A Delsarte–Yudin test of the axes through an eigenspace embedding of the point graph of a generalized hexagon of order (3, 1) as a ground state of 1/r⁴ on ℝP²⁶

N = 52 undirected axes in ℝ²⁷ act as classical particles. Two at an angle θ have the distance r = sin θ. The energy E sums 1/r⁴ over all 1326 pairs, and E₀ is its minimum. The candidate is the axes through the vertices of the point graph of a generalized hexagon of order (3, 1), which is distance-regular with intersection array {6, 3, 3; 1, 1, 2}, projected on the eigenspace −2 of its adjacency matrix and normalized.

Bounds are rounded outwards (lower ones down, upper ones up). Unlike other decimals, differences from a bound (also as percentages) use its printed value.

A vertex has 6, 18, 27 others at graph distances 1, 2, 3. The eigenvalue equation for the inner products t_i at distance i reads 6t₁ = −2, 1 + 2t₁ + 3t₂ = −2t₁, t₁ + 2t₂ + 3t₃ = −2t₂, so they are −1/3, 1/9, −1/27. Their squares sum to 52/27 over all vertices, which confirms the dimension 52/(52/27) = 27. For axes these inner products are squared.

With t = cos²θ, a pair has f(t) = 1/(1 − t)². The zonal polynomials of ℝP²⁶ are P₁ = (27t − 1)/26, P₂ = (899t² − 174t + 3)/728, P₃ = (2387t³ − 1023t² + 93t − 1)/1456, P₄ = (15873t⁴ − 11396t³ + 2310t² − 132t + 1)/6656, P₅ = (848003t⁵ − 887445t⁴ + 303030t³ − 38850t² + 1575t − 9)/226304, … Decimals are calculated from unrounded values, and then rounded.
t | partners n | f | P₁ | P₂ | P₃ | P₄ | P₅
1/729 | 27 | 531441/529984 | −1/27 | 2017/531441 | −0.00060051 | 0.00012368 | −3.0542×10⁻⁵
1/81 | 18 | 6561/6400 | −1/39 | 811/597051 | −109/48361131 | −4.4865×10⁻⁵ | 2.2416×10⁻⁵
1/9 | 6 | 81/64 | 1/13 | −53/7371 | −1/66339 | 7/28431 | −8.3296×10⁻⁵
So E/N = ½ Σ n f = 26.5604. The candidate's structure factors S_k = 1 + Σ n P_k are S₁ = 0, S₂ = 1.0838, S₃ = 0.98366, S₄ = 1.0040, S₅ = 0.99908, so it's a 1-design. Any configuration's S_k are sums of squares, and for h = Σ c_k P_k,
2E/N = 52c₀ − h(1) + Σ n (f − h) + Σ_(k≥1) c_k S_k.
A bound needs h ≤ f and c₁, c₂, … ≥ 0.

Interpolating f at its own 1/729, 1/729, 1/81, 1/81, 1/9, 1/9 gives Newton coefficients 531441/529984, 2.00825, 3.06133, 4.14042, 5.959, 8.16754, and h = 1.08895 + 2.73723 P₁ + 4.86526 P₂ + 6.51904 P₃ + 5.60845 P₄ + 2.17965 P₅. It proves E₀/N ≥ 16.813, and misses the candidate by (c₂S₂ + c₃S₃ + c₄S₄ + c₅S₅)/2 ≈ 9.75.

With S₁ = 0 the 51 partners have the mean t = 25/1377, so Jensen's inequality suggests a tangent nearby. At t = 1/50, f = 2500/2401 and f′ = 250000/117649, so the tangent is h = 1.07744 + 2.04626 P₁. The slack f − h = (2500/117649)(t − 1/50)²(149 − 100t)/(1 − t)² is nonnegative on [0, 1). Hence E₀/N ≥ (52c₀ − h(1))/2 ≈ (52 × 1.07744 − 7500/2401)/2, and
26.451 ≤ E₀/N ≤ 26.561.

These bounds differ by 0.110, which is 9.1% of the 1.21 saved over random positions. Of the slack, 13.6% comes from t = 1/729, 1.6% from t = 1/81 and 84.8% from t = 1/9. The candidate is not a ground state: numerical descent reaches a verified E/N ≤ 26.455, which is below the candidate's E/N by 0.105, or 95% of the gap. So 26.451 ≤ E₀/N ≤ 26.455.